A sum of squares for the transverse-field Ising model on a strip of three triangles

Each site has a spin ½ with Pauli matrices X, Y, Z, and a string is a product of these. Enclose the lowest eigenvalue E₀ of
  (a) H = −Z₁Z₂ − Z₁Z₃ − Z₂Z₃ − Z₂Z₄ − Z₃Z₄ − Z₃Z₅ − Z₄Z₅ − 2X₁ − 2X₂ − 2X₃ − 2X₄ − 2X₅
  (b) H = Z₁Z₂ + Z₁Z₃ + Z₂Z₃ + Z₂Z₄ + Z₃Z₄ + Z₃Z₅ + Z₄Z₅ − 4X₁ − 4X₂ − 4X₃ − 4X₄ − 4X₅

Bounds are rounded outwards (lower ones down, upper ones up). Unless stated otherwise, percentages come from the rounded numbers as printed.

(a) Giving each term its own lowest eigenvalue, E₀ ≥ −17. The aim is to write the energy as a constant plus squares A†A, whose means cannot be negative. H is unchanged by the site permutation (1 5)(2 4). Average the ground state over the group that this generates, and write ≃ between operators that then have equal means. Then H ≃ −2Z₁Z₂ − 2Z₁Z₃ − 2Z₂Z₃ − Z₂Z₄ − 4X₁ − 4X₂ − 2X₃. In A†A, two strings with real coefficients leave a cross term only if they commute, and a relative factor i reverses that. Take
  A₁ = 4 − 2Z₃Z₅ − 4X₃ − iY₁Z₃ − 2iZ₂Y₃ + iY₃Z₅
    A₁†A₁ = 42 − 8Z₃Z₅ − 36X₃ + 8Z₂X₃Z₅ + 8Y₁Y₃ − 16Z₂Z₃ − 4Z₂Z₅ ≃ 42 − 8Z₁Z₃ − 36X₃ + 8Z₁X₃Z₄ + 8Y₁Y₃ − 16Z₂Z₃ − 4Z₁Z₄
  A₂ = 5 − Z₂Z₄ − 2Z₃Z₄ − Z₄Z₅ − 4X₄
    A₂² = 47 − 10Z₂Z₄ − 20Z₃Z₄ − 10Z₄Z₅ − 40X₄ + 4Z₂Z₃ + 2Z₂Z₅ + 4Z₃Z₅ ≃ 47 − 10Z₂Z₄ − 16Z₂Z₃ − 10Z₁Z₂ − 40X₂ + 2Z₁Z₄ + 4Z₁Z₃
  A₃ = 10 − 2Z₁Z₂ − 4Z₁Z₃ − 8X₁ + iZ₁Y₃ + 2iY₃Z₄
    A₃†A₃ = 189 − 40Z₁Z₂ − 80Z₁Z₃ − 160X₁ + 16Z₂Z₃ − 8X₃ − 16Z₁X₃Z₄ − 16Y₁Y₃ + 4Z₁Z₄
Let W = 2A₁†A₁ + 4A₂² + A₃†A₃, and compare it with the energy term by term:
operator | coefficient in W | in 40H
Z₁Z₂ | 4·(−10) − 40 = −80 | −80
Z₁Z₃ | 2·(−8) + 4·4 − 80 = −80 | −80
Z₂Z₃ | 2·(−16) + 4·(−16) + 16 = −80 | −80
Z₂Z₄ | 4·(−10) = −40 | −40
X₁ | −160 | −160
X₂ | 4·(−40) = −160 | −160
X₃ | 2·(−36) − 8 = −80 | −80
Z₁X₃Z₄ | 2·8 − 16 = 0 | 0
Y₁Y₃ | 2·8 − 16 = 0 | 0
Z₁Z₄ | 2·(−4) + 4·2 + 4 = 4 | 0
1 | 2·42 + 4·47 + 189 = 461 | 0
So 40H ≃ W − 461 − 4Z₁Z₄. As ⟨W⟩ ≥ 0 and no string's mean exceeds 1 in size, E₀ ≥ (−461 − 4)/40 = −93/8 = −11.625.

For an upper bound, take these blocks side by side (unnormalized, with Z = 1 on ↑):
  7|↑↑⟩ + 3|↑↓⟩ + 3|↓↑⟩ + 2|↓↓⟩ on sites 1 and 2, with ⟨X₁⟩ = ⟨X₂⟩ = 54/71, ⟨Z₁⟩ = ⟨Z₂⟩ = 45/71, ⟨Z₁Z₂⟩ = 35/71
  6|↑↑↑⟩ + 3|↑↑↓⟩ + 2|↑↓↑⟩ + 2|↑↓↓⟩ + 2|↓↑↑⟩ + |↓↑↓⟩ + |↓↓↑⟩ + |↓↓↓⟩ on sites 3, 4 and 5, with ⟨X₃⟩ = 19/30, ⟨Z₃⟩ = 23/30, ⟨X₄⟩ = 7/10, ⟨Z₄⟩ = 2/3, ⟨X₅⟩ = 5/6, ⟨Z₃Z₄⟩ = 17/30, ⟨Z₃Z₅⟩ = 2/5, ⟨Z₄Z₅⟩ = 1/2
A term's mean is the product of its parts' means in the blocks. This gives ⟨H⟩ = −35/71 − (45/71)·(23/30) − (45/71)·(23/30) − (45/71)·(2/3) − 17/30 − 2/5 − 1/2 − 2·(54/71) − 2·(54/71) − 2·(19/30) − 2·(7/10) − 2·(5/6) = −3809/355 ≤ −10.7295.

Hence −11.625 ≤ E₀ ≤ −10.7295, a gap of 8.3% of the trial energy's depth below the spectrum's mean (at 0). Numerically (uncertified) E₀ ≈ −11.2841, so the upper bound has 62% of the slack. Of the unrounded lower bound's slack in the ground state, in shares rounded to add up, the squares in turn hold 28%, 24%, 28%, and the leftover terms 20%.

(b) Term by term, E₀ ≥ −27. Average as before. Then H ≃ 2Z₁Z₂ + 2Z₁Z₃ + 2Z₂Z₃ + Z₂Z₄ − 8X₁ − 8X₂ − 4X₃. Take
  A₁ = Z₂ + 3Z₃ − 3iY₃
    A₁†A₁ = 19 + 6Z₂Z₃ − 18X₃
  A₂ = Z₂ + Z₃ + 8Z₄ − 8iY₄
    A₂†A₂ = 130 + 2Z₂Z₃ + 16Z₂Z₄ + 16Z₃Z₄ − 128X₄ ≃ 130 + 18Z₂Z₃ + 16Z₂Z₄ − 128X₂
  A₃ = Z₃ + Z₄ + 4Z₅ − 4iY₅
    A₃†A₃ = 34 + 2Z₃Z₄ + 8Z₃Z₅ + 8Z₄Z₅ − 32X₅ ≃ 34 + 2Z₂Z₃ + 8Z₁Z₃ + 8Z₁Z₂ − 32X₁
Let W = A₁†A₁ + A₂†A₂ + 4A₃†A₃:
operator | in W | in 16H
Z₁Z₂ | 4·8 = 32 | 32
Z₁Z₃ | 4·8 = 32 | 32
Z₂Z₃ | 6 + 18 + 4·2 = 32 | 32
Z₂Z₄ | 16 | 16
X₁ | 4·(−32) = −128 | −128
X₂ | −128 | −128
X₃ | −18 | −64
1 | 19 + 130 + 4·34 = 285 | 0
So 16H ≃ W − 285 − 46X₃. Thus E₀ ≥ (−285 − 46)/16 = −331/16 = −20.6875.

For an upper bound, take these blocks side by side:
  |↑↑⟩ + |↑↓⟩ + |↓↑⟩ + |↓↓⟩ on sites 1 and 2, with ⟨X₁⟩ = ⟨X₂⟩ = 1, ⟨Z₁⟩ = ⟨Z₂⟩ = ⟨Z₁Z₂⟩ = 0
  3|↑↑↑⟩ + 4|↑↑↓⟩ + 4|↑↓↑⟩ + 4|↑↓↓⟩ + 4|↓↑↑⟩ + 4|↓↑↓⟩ + 4|↓↓↑⟩ + 3|↓↓↓⟩ on sites 3, 4 and 5, with ⟨X₃⟩ = ⟨X₄⟩ = ⟨X₅⟩ = 56/57, ⟨Z₃⟩ = ⟨Z₄⟩ = 0, ⟨Z₃Z₄⟩ = ⟨Z₃Z₅⟩ = ⟨Z₄Z₅⟩ = −7/57
This gives ⟨H⟩ = −7/57 − 7/57 − 7/57 − 4 − 4 − 4·(56/57) − 4·(56/57) − 4·(56/57) = −383/19 ≤ −20.1578.

Hence −20.6875 ≤ E₀ ≤ −20.1578, a gap of 2.6% of the trial energy's depth below the spectrum's mean (at 0). Numerically E₀ ≈ −20.3798, so the lower bound has 58% of the slack. The squares hold 18%, 19%, 43%, and the leftover terms 20%.